Magnetization curves of an Ising model on the Shastry–Sutherland lattice, with J₁, J₂, J₃, J₄ and J₆

The infinite Shastry–Sutherland lattice has sites (1,−2), (−2,−1), (2,1), (−1,2), repeated with periods (6,0) and (0,6), with metric R² = x² + y². Each site has a spin σ = ±1, and H = Σ J σᵢσⱼ, counting each pair once, with couplings labelled by symmetry class.

class | R² | example | pairs per site
1 | 8 | (4,−1) to (2,1) | 1/2
2 | 10 | (2,1) to (−1,2) | 2
3 | 20 | (−2,−1) to (2,1) | 1
4 | 32 | (1,−2) to (5,2) | 1/2
6 | 36 | (−4,1) to (2,1) | 2

Bound the least energy per site E₀ at each magnetization M from 0 to 1/4, for (J₁, J₂, J₃, J₄, J₆) = (−3, 1, 3, 1, 1) and (−4, 2, 1, 1, 1).

With spatial averages M = ⟨σ⟩ and C = ⟨σᵢσⱼ⟩, the energy per site is E = (1/2)J₁C₁ + 2J₂C₂ + J₃C₃ + (1/2)J₄C₄ + 2J₆C₆. An inequality that holds in every state of a small cluster can be averaged over all the cluster's symmetry images. That makes it a linear constraint on these moments in any configuration, periodic or not. Below, a, b, c, … are the values on a cluster's sites, in order, and brackets give the classes of their pairs. Coexisting domains of two structures attain the chord between their points (M, E). Kanamori's method proves a chord to be E₀ by writing E minus the chord as a sum of nonnegative terms.

For (−3, 1, 3, 1, 1), E = −(3/2)C₁ + 2C₂ + 3C₃ + (1/2)C₄ + 2C₆. A search of periodic cells suggests these structures, with moments (M, C₁, C₂, C₃, C₄, C₆):
I: σ = −1 only where x + y ≡ 1 mod 4 (8-site cell); (0, 1, 0, −1, 1, −1); E = −6
II: σ = −1 only where x − y ≡ 1, 3, 5, 15, 19, 23, 27 mod 36 (24-site cell); (1/6, 1, 0, −2/3, 1/3, −2/3); E = −14/3
III: σ = −1 only at (−2,−7), (−4,−5), (−1,−4), (1,−2), (−8,−1), (4,−1), (−10,1), (2,1), (−7,2), (11,2), (−5,4), (−2,5), (−4,7), (5,8), (7,10), (4,11), (2,13), (1,16), with periods (12,−12), (18,18) (48-site cell); (1/4, 1, 0, −1/2, 1/6, −1/2); E = −47/12

On the pair a (−4,1), b (2,1) [in class 6], L₁ = ⟨(1−a)(1−b)⟩ = 1 − 2M + C₆ ≥ 0.
On (−2,−1), (2,1) [in class 3], L₂ = ⟨(1−a)(1−b)⟩ = 1 − 2M + C₃ ≥ 0.
On the triangle a (1,−2), b (−1,2), c (5,2) [ab in class 3; ac in 4; bc in 6], ⟨(a+b+c)²⟩ = 3 + 2C₃ + 2C₄ + 2C₆ ≥ 1, as the sum is odd, so L₃ = 1 + C₃ + C₄ + C₆ ≥ 0.
On the square a (1,−2), b (−2,−1), c (2,1), d (−1,2) [ab, ac, bd, cd in 2; ad, bc in 3], ⟨(a+b+c+d−1)²⟩ = 5 − 8M + 8C₂ + 4C₃ ≥ 1, so L₄ = 1 − 2M + 2C₂ + C₃ ≥ 0.
Chord I–II is exact, as E − (8M − 6) = (3/2)L₁ + (3/2)L₂ + (1/2)L₃ + L₄ + (3/2)(1 − C₁) ≥ 0.
On a cluster of 10 sites, optimized weights (not listed), checked on all 2¹⁰ states, give L₅ = 21 − 36M − C₁ + 18C₂ + 11C₃ + 6C₄ + 13C₆ ≥ 0.
Chord II–III is exact, as E − (9M − 37/6) = (11/12)L₁ + (11/6)L₂ + (1/4)L₄ + (1/12)L₅ + (17/12)(1 − C₁) ≥ 0.

So in a field, with energy E − hM, M = 0 for 0 < h < 8 and M = 1/6 for 8 < h < 9. A linear program at fixed M also bounds E₀, starting from the range that the one-site moment leaves each term alone (Fréchet's inequalities). The table gives its bound at the M of I, II and III as larger clusters are admitted, and the worst gap there, relative to the 6 by which I beats a random arrangement with the same M, which has E = 0.

M | 0 | 1/6 | 1/4 | gap
each term alone (Fréchet) | −9 | −13/2 | −21/4 | 50%
plus L on ≤ 3 sites | −8 | −6 | −5 | 33%
plus L on ≤ 4 sites | −6 | −14/3 | −4 | 1.4%
plus L on ≤ 10 sites | −6 | −14/3 | −47/12 | 0

For (−4, 2, 1, 1, 1), E = −2C₁ + 4C₂ + C₃ + (1/2)C₄ + 2C₆. The candidates are:
I: M = 0, E = −9/2
IV: σ = −1 only at (5,−10), (7,−8), (−2,−7), (−4,−5), (−1,−4), (11,−4), (1,−2), (13,−2), (4,−1), (2,1), (−7,2), (11,2), (−5,4), (13,4), (−8,5), (10,5), (−10,7), (8,7), (−1,8), (5,8), (1,10), (7,10), (−2,11), (−4,13), with periods (24,6), (6,24) (60-site cell); (1/5, 1, −1/15, −7/15, −1/15, −7/15); E = −37/10
III: M = 1/4, E = −41/12

On (1,−2), (−1,2), (1,4) [bc in 1; ab in 3; ac in 6], (a−b+c)² ≥ 1 gives L₆ = 1 − C₁ − C₃ + C₆ ≥ 0.
Chord I–IV is exact, as E − (4M − 9/2) = (1/2)L₃ + 2L₄ + (3/2)L₆ + (1/2)(1 − C₁) ≥ 0.
On a cluster of 10 sites, optimized weights (not listed), checked on all 2¹⁰ states, give L₇ = 47 − 88M − 3C₁ + 48C₂ + 27C₃ + 12C₄ + 21C₆ ≥ 0.
Chord IV–III is exact, as E − ((17/3)M − 29/6) = L₄ + (9/8)L₆ + (1/24)L₇ + (3/4)(1 − C₁) ≥ 0.
So M = 0 for 0 < h < 4 and M = 1/5 for 4 < h < 17/3. At M = 0 the linear program's bound, with Fréchet's inequalities always kept, drops from −9/2 to −29/6 without L₃, −6 without L₄ and −7 without L₆. No other single L matters there.

The searches whose results were kept took 0.8 s.